Testing seven moments of three qubits

X, Y, Z are Pauli matrices. Does any state have these means?
  (a) ⟨X₁⟩ = −0.2, ⟨Z₂⟩ = 0.2, ⟨X₁Z₂⟩ = 0.2, ⟨Z₁X₃⟩ = 0.1, ⟨X₁X₂Z₃⟩ = −0.2, ⟨Y₁X₂Y₃⟩ = 0.9, ⟨Z₁Y₂Y₃⟩ = 0.2
  (b) ⟨X₁⟩ = 0.4, ⟨Z₂⟩ = 0.8, ⟨X₁Z₂⟩ = 0.4, ⟨Z₁X₃⟩ = −0.4, ⟨X₁X₂Z₃⟩ = 0.4, ⟨Y₁X₂Y₃⟩ = −0.3, ⟨Z₁Y₂Y₃⟩ = 0.6
  (c) ⟨X₁⟩ = 0, ⟨Z₂⟩ = −0.3, ⟨X₁Z₂⟩ = 0, ⟨Z₁X₃⟩ = 0.4, ⟨X₁X₂Z₃⟩ = −0.1, ⟨Y₁X₂Y₃⟩ = 0.5, ⟨Z₁Y₂Y₃⟩ = −0.8
  (d) ⟨X₁⟩ = 0.6, ⟨Z₂⟩ = 0.4, ⟨X₁Z₂⟩ = −0.2, ⟨Z₁X₃⟩ = 0.7, ⟨X₁X₂Z₃⟩ = 0.4, ⟨Y₁X₂Y₃⟩ = 0.5, ⟨Z₁Y₂Y₃⟩ = 0.1

(a) For A = x₁·Z₁X₂ + x₂·iY₁Z₃ + x₃·iY₃ + x₄·iX₁Y₃ + x₅·iZ₂Y₃ with real x, every state has ⟨A†A⟩ = xᵀMx ≥ 0. Here Mᵢⱼ is the real part of ⟨Oᵢ†Oⱼ⟩, for the operators O in A:
  M₁₁ = 1; M₁₂ = ⟨X₁X₂Z₃⟩; M₁₃ = 0; M₁₄ = −⟨Y₁X₂Y₃⟩; M₁₅ = ⟨Z₁Y₂Y₃⟩
  M₂₂ = 1; M₂₃ = 0; M₂₄ = −⟨Z₁X₃⟩; M₂₅ = 0
  M₃₃ = 1; M₃₄ = ⟨X₁⟩; M₃₅ = ⟨Z₂⟩
  M₄₄ = 1; M₄₅ = ⟨X₁Z₂⟩
  M₅₅ = 1
With the given numbers, M = [[1, −0.2, 0, −0.9, 0.2], [−0.2, 1, 0, −0.1, 0], [0, 0, 1, −0.2, 0.2], [−0.9, −0.1, −0.2, 1, 0.2], [0.2, 0, 0.2, 0.2, 1]]. No principal 2 × 2 minor is negative. Completing squares,
  10xᵀMx = (2/5)(5x₃ − x₄ + x₅)² + (1/10)(−2x₁ + 10x₂ − x₄)² + (1/60)(24x₁ − 23x₄ + 5x₅)² + (1/2460)(41x₄ + 259x₅)² − (1483/82)x₅².

The squared forms are independent, so a negative coefficient makes xᵀMx negative for some x, and no state has these means. For example, A = 2Z₁X₂ + iY₁Z₃ + iY₃ + 2iX₁Y₃ − iZ₂Y₃ demands 11 + 4⟨X₁X₂Z₃⟩ − 8⟨Y₁X₂Y₃⟩ − 4⟨Z₁Y₂Y₃⟩ − 4⟨Z₁X₃⟩ + 4⟨X₁⟩ − 2⟨Z₂⟩ − 4⟨X₁Z₂⟩ ≥ 0, but 11 + 4·(−0.2) − 8·0.9 − 4·0.2 − 4·0.1 + 4·(−0.2) − 2·0.2 − 4·0.2 = −0.2.

(b) With the given numbers, M = [[1, 0.4, 0, 0.3, 0.6], [0.4, 1, 0, 0.4, 0], [0, 0, 1, 0.4, 0.8], [0.3, 0.4, 0.4, 1, 0.4], [0.6, 0, 0.8, 0.4, 1]]. Completing squares,
  10xᵀMx = (2/5)(2x₁ + 5x₂ + 2x₄)² + (2/5)(5x₃ + 2x₄ + 4x₅)² + (2/45)(15x₁ + 2x₄ + 9x₅)² + (1/13410)(3x₁ + 298x₄)² − (477/298)x₁².

No state has these means: A = 2Z₁X₂ − iY₁Z₃ + 2iY₃ − 3iZ₂Y₃ demands 18 − 4⟨X₁X₂Z₃⟩ − 12⟨Z₁Y₂Y₃⟩ − 12⟨Z₂⟩ ≥ 0, but 18 − 4·0.4 − 12·0.6 − 12·0.8 = −0.4.

(c) With the given numbers, M = [[1, −0.1, 0, −0.5, −0.8], [−0.1, 1, 0, −0.4, 0], [0, 0, 1, 0, −0.3], [−0.5, −0.4, 0, 1, 0], [−0.8, 0, −0.3, 0, 1]]. Completing squares,
  10xᵀMx = (1/10)(10x₃ − 3x₅)² + (1/910)(−80x₁ + 91x₅)² + (1/10)(−x₁ + 10x₂ − 4x₄)² + (3/70)(−9x₁ + 14x₄)² − (55/91)x₁².

No state has these means: A = 3Z₁X₂ + iY₁Z₃ + iY₃ + 2iX₁Y₃ + 3iZ₂Y₃ demands 24 + 6⟨X₁X₂Z₃⟩ − 12⟨Y₁X₂Y₃⟩ + 18⟨Z₁Y₂Y₃⟩ − 4⟨Z₁X₃⟩ + 4⟨X₁⟩ + 6⟨Z₂⟩ + 12⟨X₁Z₂⟩ ≥ 0, but 24 + 6·(−0.1) − 12·0.5 + 18·(−0.8) − 4·0.4 + 6·(−0.3) = −0.4.

(d) With the given numbers, M = [[1, 0.4, 0, −0.5, 0.1], [0.4, 1, 0, −0.7, 0], [0, 0, 1, 0.6, 0.4], [−0.5, −0.7, 0.6, 1, −0.2], [0.1, 0, 0.4, −0.2, 1]]. Completing squares,
  10xᵀMx = (2/5)(5x₃ + 3x₄ + 2x₅)² + (1/10)(4x₁ + 10x₂ − 7x₄)² + (1/150)(−22x₁ + 15x₄ − 44x₅)² + (1/29100)(388x₁ − 409x₅)² − (3979/388)x₅².

No state has these means: A = Z₁X₂ + 2iY₁Z₃ − 2iY₃ + 3iX₁Y₃ + iZ₂Y₃ demands 19 + 4⟨X₁X₂Z₃⟩ − 6⟨Y₁X₂Y₃⟩ + 2⟨Z₁Y₂Y₃⟩ − 12⟨Z₁X₃⟩ − 12⟨X₁⟩ − 4⟨Z₂⟩ + 6⟨X₁Z₂⟩ ≥ 0, but 19 + 4·0.4 − 6·0.5 + 2·0.1 − 12·0.7 − 12·0.6 − 4·0.4 + 6·(−0.2) = −0.6.